Two qubits with XY exchange, and one mode with transverse coupling

With Pauli matrices X, Y, Z and an untruncated oscillator a, in units of a's quantum,
H = 0.25(Z₁ + Z₂) + 0.5(X₁X₂ + Y₁Y₂) + a†a + 0.8(X₁ + X₂)(a + a†).
Bound the ground energy E from below, by sums of squares and by constraints on the ground state's moments.

Bounds are rounded outwards (lower ones down, upper ones up). Gaps and percentages come from the printed numbers, unless stated otherwise.

H is real and commutes with Z₁Z₂(−1)^(a†a) and the relabelling (2 → 1, 1 → 2). A Ritz state with up to 20 quanta gives E ≤ −2.126987, which is S ≈ 1.13 below the uncoupled level at −1.000. Dropping the square A†A with A = 0.8(X₁ + X₂) + a leaves −1.28 + 0.25(Z₁ + Z₂) − 0.78X₁X₂ + 0.5Y₁Y₂, so E ≥ −2.6542, a gap of 0.47 S.

Any other squares A†A may be dropped too, if what remains acts on the qubits alone. Letting A combine a, a† and qubit operators of the same symmetry gives −2.2600, closing 75% of that gap. Further terms in A, the best pair first, with the runners-up in brackets:
Z₁Z₂a and Z₁Z₂a†: −2.1774, 90% closed (in their place, the pair with Y₁Y₂a would reach about −2.1788 and that with X₁X₂a −2.2455).
X₁X₂a and X₁X₂a†: −2.1684, 92% closed (in their place, the pair with Y₁Y₂a would reach about −2.1684 and that with (Z₁a + Z₂a) −2.1696).

Pruned and rounded, such a certificate is H = R + Σ Qᵢⱼvᵢ†vⱼ, with Q positive semidefinite and given by its lower triangle:
v = (X₁ + X₂, X₁Z₂ + Z₁X₂, i(Y₁Z₂ + Z₁Y₂), a, a†, X₁X₂a, X₁X₂a†, Z₁Z₂a, Z₁Z₂a†),
Q = [0.588; 0.091, 0.017; 0.064, 0, 0.065; 0.361, 0.063, 0, 0.25; −0.361, −0.063, 0, −0.249, 0.249; 0.367, 0.058, 0.033, 0.23, −0.23, 0.231; 0.367, 0.058, 0.033, 0.23, −0.23, 0.23, 0.231; 0.006, −0.005, 0.033, −0.019, 0.019, 0, 0, 0.02; 0.006, −0.005, 0.033, −0.019, 0.019, 0, 0, 0.019, 0.019].
Expanding reproduces H's terms with oscillators, here up to adjoints and relabelling:
X₁a: 0.361 − 0.361 + 0.367 + 0.367 + 0.033 + 0.033 = 0.8
a†a: 0.25 + 0.249 + 0.231 + 0.231 + 0.02 + 0.019 = 1
iY₁a: 0.058 − 0.058 + 0.005 − 0.005 = 0
X₁Z₂a: 0.063 − 0.063 = 0
iY₁Z₂a: −0.006 + 0.006 − 0.033 + 0.033 = 0
a²: −0.249 + 0.23 + 0.019 = 0
X₁X₂a²: 0.23 − 0.23 = 0
X₁X₂a†a: 2·0.23 − 2·0.23 = 0
Z₁Z₂a²: −0.019 + 0.019 = 0
Z₁Z₂a†a: −2·0.019 + 2·0.019 = 0
What remains is R = −1.839 + 0.068(Z₁ + Z₂) − 0.346X₁X₂ + 0.21Y₁Y₂ + 0.218Z₁Z₂, whose lowest eigenvalue gives E ≥ −2.194. This short version closes 87% of the first gap.

Allowing every A that is linear in the oscillator is the same as minimizing ⟨H⟩ over moments of degree 2 with all ⟨A†A⟩ ≥ 0, and gives −2.1684. An eigenstate also has ⟨[H, O]⟩ = 0, which that optimum violates. Of the most violated cases, these four gain most, with shares from unrounded bounds:
[H, X₁Z₂a] = −0.8Z₂ − 0.8iX₁Y₂ − iY₂a − X₁Z₂a + 0.5iY₁Z₂a − 1.6i(X₁Y₂a² + X₁Y₂a†a) has the mean −0.16. Imposed alone, it closes 40% of what is left.
[H, X₁a] = −0.8 − 0.8X₁X₂ − X₁a + 0.5iY₁a − iZ₁Y₂a has the mean 0.10. Imposed alone, it closes 28% of what is left.
[H, iY₁a] = −0.8Z₁ − 0.8iY₁X₂ + 0.5X₁a − iY₁a − Z₁X₂a − 1.6(Z₁a² + Z₁a†a) has the mean 0.16. Imposed alone, it closes 2.7% of what is left.
[H, X₁X₂a²] = −1.6(X₁a + X₂a) − 2X₁X₂a² + 0.5i(X₁Y₂a² + Y₁X₂a²) has the mean 0.084. Imposed alone, it closes 1.2% of what is left.
A ground state has ⟨O†[H, O]⟩ ≥ 0 as well, since O cannot lower its energy. One case limits the fourth moment:
O = a²: ⟨1.6(X₁a†²a + X₂a†²a) + 2a†²a²⟩ ≤ 0.

In the table O runs over the products whose commutator fits the degree, and ⟨Oᵢ†[H, Oⱼ]⟩ is a positive matrix.
constraints | moments | lower bound | gap/S | time
degree 2: squares | 19 | −2.1684 | 0.037 | 10 ms
and [H, O] | 19 | −2.1354 | 0.0074 | 20 ms
and O†[H, O] | 19 | −2.1352 | 0.0073 | 30 ms
degree 4: squares alone | 44 | −2.1684 | 0.037 | 40 ms
and O†[H, O] for O = a² | 44 | −2.1361 | 0.0081 | 30 ms
and [H, O] | 44 | −2.1295 | 0.0022 | 30 ms
and O†[H, O] | 44 | −2.127029* | 3.7e-5 | 0.1 s
*Proved, but the solver was too inaccurate to tell whether these constraints give more.
Squares of degree 4 alone gain nothing, as their quartic terms cannot cancel. The solver's residuals are bounded with the ground state's ‖aᵏψ‖ ≤ 1.6ᵏ, which follows from taking those powers for O. Maximizing ⟨H⟩ under the last row's constraints gives E ≤ −2.1226 with no trial state.

With ⟨H⟩ held below the Ritz bound, the sixth row encloses these moments of the equal mixture of ground states:
moment | first row's optimum (uncertified) | proved
⟨Z₁⟩ | −0.143 | [−0.16, −0.14]
⟨X₁X₂⟩ | 0.983 | [0.970, 0.979]
⟨Y₁Y₂⟩ | −0.191 | [−0.13, −0.11]
⟨X₁a⟩ | −1.525 | [−1.54, −1.50]
⟨a²⟩ | 2.440 | [2.40, 2.46]
⟨a†a⟩ | 2.387 | [2.34, 2.43]